A sum of squares for a multi-spin Ising model in a transverse field on an infinite chain

Each site has a spin ½ with Pauli matrices X, Y, Z, and a string is a product of these. H is the sum of h over all shifts of the site numbers. Enclose the ground-state energy per site, e₀, for
  (a) h = 3Z₁Z₂Z₃ − 2X₁
  (b) h = Z₁Z₂Z₃ − 3X₁
  (c) h = 2Z₁Z₂Z₃ − X₁

Bounds are rounded outwards (lower ones down, upper ones up). Unless stated otherwise, percentages come from the rounded numbers as printed.

(a) Giving each term its own lowest eigenvalue, e₀ ≥ −5. The aim is to write the energy as a constant plus squares A†A, whose means cannot be negative. H is unchanged by shifts. Average the ground state over them, and write ≃ between operators that then have equal means. In A†A, two strings with real coefficients leave a cross term only if they commute, and a relative factor i reverses that. Take
  A₁ = 2Z₁Z₂Z₃ − Z₂Z₃Z₄ − 4iZ₁Z₂Y₃ + 4iZ₂Y₃Z₄ − iZ₂Z₃Y₄
    A₁†A₁ = 38 − 36Z₁Z₄ − 24X₃ + 24Z₁X₃Z₄ + 2X₄ − 8X₃X₄ ≃ 38 − 36Z₁Z₄ − 22X₁ + 24Z₁X₃Z₄ − 8X₁X₂
  A₂ = 4 + 6Z₁Z₂Z₃ − 2X₃ − X₄ − 2iZ₁Y₂Z₃ + 2iZ₂Z₃Y₄ + 3Z₁Z₄
    A₂†A₂ = 74 + 48Z₁Z₂Z₃ − 16X₃ − 8X₄ + 24Z₁Z₄ − 24X₂ + 40Z₂Z₃Z₄ + 4X₃X₄ + 8Z₁Y₂Y₃ − 8Z₂Y₃Y₄ − 12Z₁X₃Z₄ ≃ 74 + 88Z₁Z₂Z₃ − 48X₁ + 24Z₁Z₄ + 4X₁X₂ − 12Z₁X₃Z₄
Let W = A₁†A₁ + 2A₂†A₂, and compare it with the energy term by term:
operator | coefficient in W | in 60h
Z₁Z₂Z₃ | 2·88 = 176 | 180
X₁ | −22 + 2·(−48) = −118 | −120
Z₁Z₄ | −36 + 2·24 = 12 | 0
Z₁X₃Z₄ | 24 + 2·(−12) = 0 | 0
X₁X₂ | −8 + 2·4 = 0 | 0
1 | 38 + 2·74 = 186 | 0
So 60h ≃ W − 186 + 4Z₁Z₂Z₃ − 2X₁ − 12Z₁Z₄. As ⟨W⟩ ≥ 0 and no string's mean exceeds 1 in size, e₀ ≥ (−186 − 4 − 2 − 12)/60 = −17/5 = −3.4.

For an upper bound, take the state (unnormalized, with Z = 1 on ↑), repeated every two sites:
  |↑↓⟩ + |↓↑⟩ + 7|↓↓⟩ on sites 2 and 3, with ⟨X₂⟩ = ⟨X₃⟩ = 14/51, ⟨Z₂⟩ = ⟨Z₃⟩ = −49/51, ⟨Z₂Z₃⟩ = 47/51
A term's mean is the product of its parts' means in the blocks. The terms of h and of its shift by 1 give e₀ ≤ [3·(−49/51)·(47/51) − 2·(14/51) + 3·(47/51)·(−49/51) − 2·(14/51)]/2 = −2779/867 ≤ −3.2053.

Hence −3.4 ≤ e₀ ≤ −3.2053, a gap of 6.1% of the trial energy's depth below the spectrum's mean (at 0). A ring of 12 sites gives −3.236 (uncertified). Of the unrounded lower bound's slack in that ring, in shares rounded to add up, the squares in turn hold 32%, 40%, and the leftover terms 28%.

(b) Term by term, e₀ ≥ −4. Average as before. Take
  A₁ = 5 + 2Z₂Z₃Z₄ − 5X₂ + iY₁Z₂Z₃ − iZ₂Y₃Z₄
    A₁†A₁ = 56 + 20Z₂Z₃Z₄ − 50X₂ − 4X₃ − 10Y₁Y₂Z₃ + 10Y₂Y₃Z₄ ≃ 56 + 20Z₁Z₂Z₃ − 54X₁
Let W = A₁†A₁:
operator | in W | in 20h
Z₁Z₂Z₃ | 20 | 20
X₁ | −54 | −60
1 | 56 | 0
So 20h ≃ W − 56 − 6X₁. Thus e₀ ≥ (−56 − 6)/20 = −31/10 = −3.1.

For an upper bound, take the state with X₁ = X₂ = 1, repeated every two sites. Only products of the fixed strings have nonzero means, so ⟨Z₁Z₂Z₃⟩ = ⟨Z₂Z₃Z₄⟩ = 0. The terms of h and of its shift by 1 give e₀ ≤ [−3 − 3]/2 = −3.

Hence −3.1 ≤ e₀ ≤ −3, a gap of 3.3% of the trial energy's depth below the spectrum's mean (at 0). A ring of 12 sites gives −3.056.

(c) Term by term, e₀ ≥ −3. Average as before. Take
  A₁ = 2 + 4Z₁Z₂Z₃ − X₄ − iZ₁Y₂Z₃ − iZ₁Z₂Y₃ + 2iZ₂Z₃Y₄ + 2Z₁Z₄
    A₁†A₁ = 31 + 16Z₁Z₂Z₃ − 4X₄ + 8Z₁Z₄ − 8X₂ − 8X₃ + 20Z₂Z₃Z₄ + 2X₂X₃ ≃ 31 + 36Z₁Z₂Z₃ − 20X₁ + 8Z₁Z₄ + 2X₁X₂
  A₂ = 2X₃ + X₄ − 6iZ₁Z₂Y₃ + 4iZ₂Y₃Z₄ − 2iZ₂Z₃Y₄
    A₂†A₂ = 61 − 12X₃X₄ + 24Z₁Z₂Z₃ − 12Z₂Z₃Z₄ − 48Z₁Z₄ ≃ 61 − 12X₁X₂ + 12Z₁Z₂Z₃ − 48Z₁Z₄
Let W = 6A₁†A₁ + A₂†A₂:
operator | in W | in 120h
Z₁Z₂Z₃ | 6·36 + 12 = 228 | 240
X₁ | 6·(−20) = −120 | −120
Z₁Z₄ | 6·8 − 48 = 0 | 0
X₁X₂ | 6·2 − 12 = 0 | 0
1 | 6·31 + 61 = 247 | 0
So 120h ≃ W − 247 + 12Z₁Z₂Z₃. Thus e₀ ≥ (−247 − 12)/120 = −259/120 ≥ −2.1584.

For an upper bound, start from the uniform mixture with Z₁Z₂Z₃ = Z₂Z₃Z₄ = −1, repeated every two sites. With c = cos θ and s = sin θ, U = exp(iθG/2) has U†PU = cP + i·sPG if P anticommutes with G. Apply U, with all its repeats, in turn for
  G = Z₁Y₂Z₃, c₁ = 40/41, s₁ = 9/41
  G = Z₂Y₃Z₄, c₂ = 40/41, s₂ = 9/41
Only products of the fixed strings have nonzero means in the starting state, so ⟨Z₁Z₂Z₃⟩ = −c₁c₂² = −64000/68921, ⟨X₁⟩ = c₁²s₂ = 14400/68921, ⟨Z₂Z₃Z₄⟩ = −c₁²c₂ = −64000/68921, ⟨X₂⟩ = s₁c₂² = 14400/68921. The terms of h and of its shift by 1 give e₀ ≤ [2·(−64000/68921) − 14400/68921 + 2·(−64000/68921) − 14400/68921]/2 ≤ −2.0661.

Hence −2.1584 ≤ e₀ ≤ −2.0661, a gap of 4.5% of the trial energy's depth below the spectrum's mean (at 0). A ring of 12 sites gives −2.086. The squares hold 66%, 28%, and the leftover terms 6%.